Pair creation of bosons on a graph of six sites and six bonds

The a are boson annihilation operators. Enclose the lowest eigenvalue E₀ of
  (a) H = 8a₁†a₁ + 8a₂†a₂ + 8a₃†a₃ + 9a₄†a₄ + 8a₅†a₅ + 7a₆†a₆ + (4a₁a₂ − 2a₁a₃ − 2a₂a₄ + 4a₃a₅ − 2a₄a₅ − 2a₄a₆ + h.c.)
  (b) H = 14a₁†a₁ + 14a₂†a₂ + 14a₃†a₃ + 7a₄†a₄ + 14a₅†a₅ + 7a₆†a₆ + (2a₁a₂ + 4a₁a₃ + 2a₂a₄ + 2a₃a₅ + 2a₄a₅ + 2a₄a₆ + h.c.)

Bounds are rounded outwards (lower ones down, upper ones up). Percentages come from the rounded numbers as printed.

(a) Write |A|² for A†A, and share each pair term between the squares of its two sites:
  |12a₁ + 4a₂† − a₃†|² = 17 + 144a₁†a₁ + 16a₂†a₂ + a₃†a₃ + (48a₁a₂ − 12a₁a₃ − 4a₃†a₂ + h.c.)
  |2a₁† + 7a₂ − a₄†|² = 5 + 4a₁†a₁ + 49a₂†a₂ + a₄†a₄ + (14a₁a₂ − 2a₄†a₁ − 7a₂a₄ + h.c.)
  |−3a₁† + 14a₃ + 4a₅†|² = 25 + 9a₁†a₁ + 196a₃†a₃ + 16a₅†a₅ − (42a₁a₃ + 12a₅†a₁ − 56a₃a₅ + h.c.)
  |−a₂† + 7a₄ − a₅† − a₆†|² = 3 + a₂†a₂ + 49a₄†a₄ + a₅†a₅ + a₆†a₆ − (7a₂a₄ − a₅†a₂ − a₆†a₂ + 7a₄a₅ + 7a₄a₆ − a₆†a₅ + h.c.)
  |2a₃† − a₄† + 6a₅|² = 5 + 4a₃†a₃ + a₄†a₄ + 36a₅†a₅ − (2a₄†a₃ − 12a₃a₅ + 6a₄a₅ + h.c.)
  |−a₄† + 6a₆|² = 1 + a₄†a₄ + 36a₆†a₆ − (6a₄a₆ + h.c.)
Subtracting these from H with weights 1/24, 1/7, 1/28, 1/7, 1/6, 1/6 leaves R, where
  168R = −629 + 186a₁†a₁ + 32a₂†a₂ + 49a₃†a₃ + 256a₄†a₄ + 216a₅†a₅ + 144a₆†a₆ + (48a₄†a₁ + 72a₅†a₁ + 28a₃†a₂ − 24a₅†a₂ − 24a₆†a₂ + 56a₄†a₃ − 24a₆†a₅ + h.c.).
The quadratic part of 168R is 4|−a₂ − a₅ + 6a₆|² + 28|a₂ + a₃ − a₅|² + (7/3)|3a₃ + 8a₄ + 4a₅|² + (4/15)|9a₁ + 20a₄ − 14a₅|² + (8/295)|66a₁ + 59a₅|² + (2730/59)|a₁|², so E₀ ≥ −629/168 ≥ −3.7441.

For an upper bound, take (9 − 2a₁†a₂† + a₁†a₃† + a₂†a₄† − 2a₃†a₅† + a₄†a₅† + a₄†a₆†)|0⟩. With amplitudes v₀ and vᵢⱼ, pair couplings g and frequencies ω, the energy is 2v₀Σ gᵢⱼvᵢⱼ + Σ (ωᵢ + ωⱼ)vᵢⱼ² over the squared norm. So ⟨H⟩ = [18·(−24) + 16·4 + 16 + 17 + 16·4 + 17 + 16]/93 = −238/93 ≤ −2.5591.

Hence −3.7441 ≤ E₀ ≤ −2.5591, a gap of 46% of the trial energy's depth below the vacuum (at 0). Numerically (uncertified) E₀ ≈ −3.3354, so the upper bound has 66% of the slack.

(b) Take
  |13a₁ + a₂† + 2a₃†|² = 5 + 169a₁†a₁ + a₂†a₂ + 4a₃†a₃ + (13a₁a₂ + 26a₁a₃ + 2a₃†a₂ + h.c.)
  |2a₁† + 26a₂ + 3a₄†|² = 13 + 4a₁†a₁ + 676a₂†a₂ + 9a₄†a₄ + (52a₁a₂ + 6a₄†a₁ + 78a₂a₄ + h.c.)
  |2a₁† + 13a₃ + a₅†|² = 5 + 4a₁†a₁ + 169a₃†a₃ + a₅†a₅ + (26a₁a₃ + 2a₅†a₁ + 13a₃a₅ + h.c.)
  |a₂† + 12a₄ + a₅† + 2a₆†|² = 6 + a₂†a₂ + 144a₄†a₄ + a₅†a₅ + 4a₆†a₆ + (12a₂a₄ + a₅†a₂ + 2a₆†a₂ + 12a₄a₅ + 24a₄a₆ + 2a₆†a₅ + h.c.)
  |2a₃† + 3a₄† + 26a₅|² = 13 + 4a₃†a₃ + 9a₄†a₄ + 676a₅†a₅ + (6a₄†a₃ + 52a₃a₅ + 78a₄a₅ + h.c.)
  |a₄† + 6a₆|² = 1 + a₄†a₄ + 36a₆†a₆ + (6a₄a₆ + h.c.)
Subtracting these from H with weights 1/13, 1/52, 1/13, 1/24, 1/52, 1/6 leaves R, where
  312R = −526 + 192a₁†a₁ + 275a₂†a₂ + 192a₃†a₃ + 152a₄†a₄ + 275a₅†a₅ + 260a₆†a₆ − (36a₄†a₁ + 48a₅†a₁ + 48a₃†a₂ + 13a₅†a₂ + 26a₆†a₂ + 36a₄†a₃ + 26a₆†a₅ + h.c.).
Its quadratic part is diagonally dominant, hence nonnegative, so E₀ ≥ −263/156 ≥ −1.6859.

For an upper bound, take (14 − a₁†a₂† − 2a₁†a₃† − a₂†a₄† − a₃†a₅† − a₄†a₅† − 2a₄†a₆†)|0⟩. So ⟨H⟩ = [28·(−20) + 28 + 28·4 + 21 + 28 + 21 + 14·4]/208 = −147/104 ≤ −1.4134.

Hence −1.6859 ≤ E₀ ≤ −1.4134, a gap of 19% of the trial energy's depth below the vacuum (at 0). Numerically E₀ ≈ −1.5837, so the upper bound has 62% of the slack.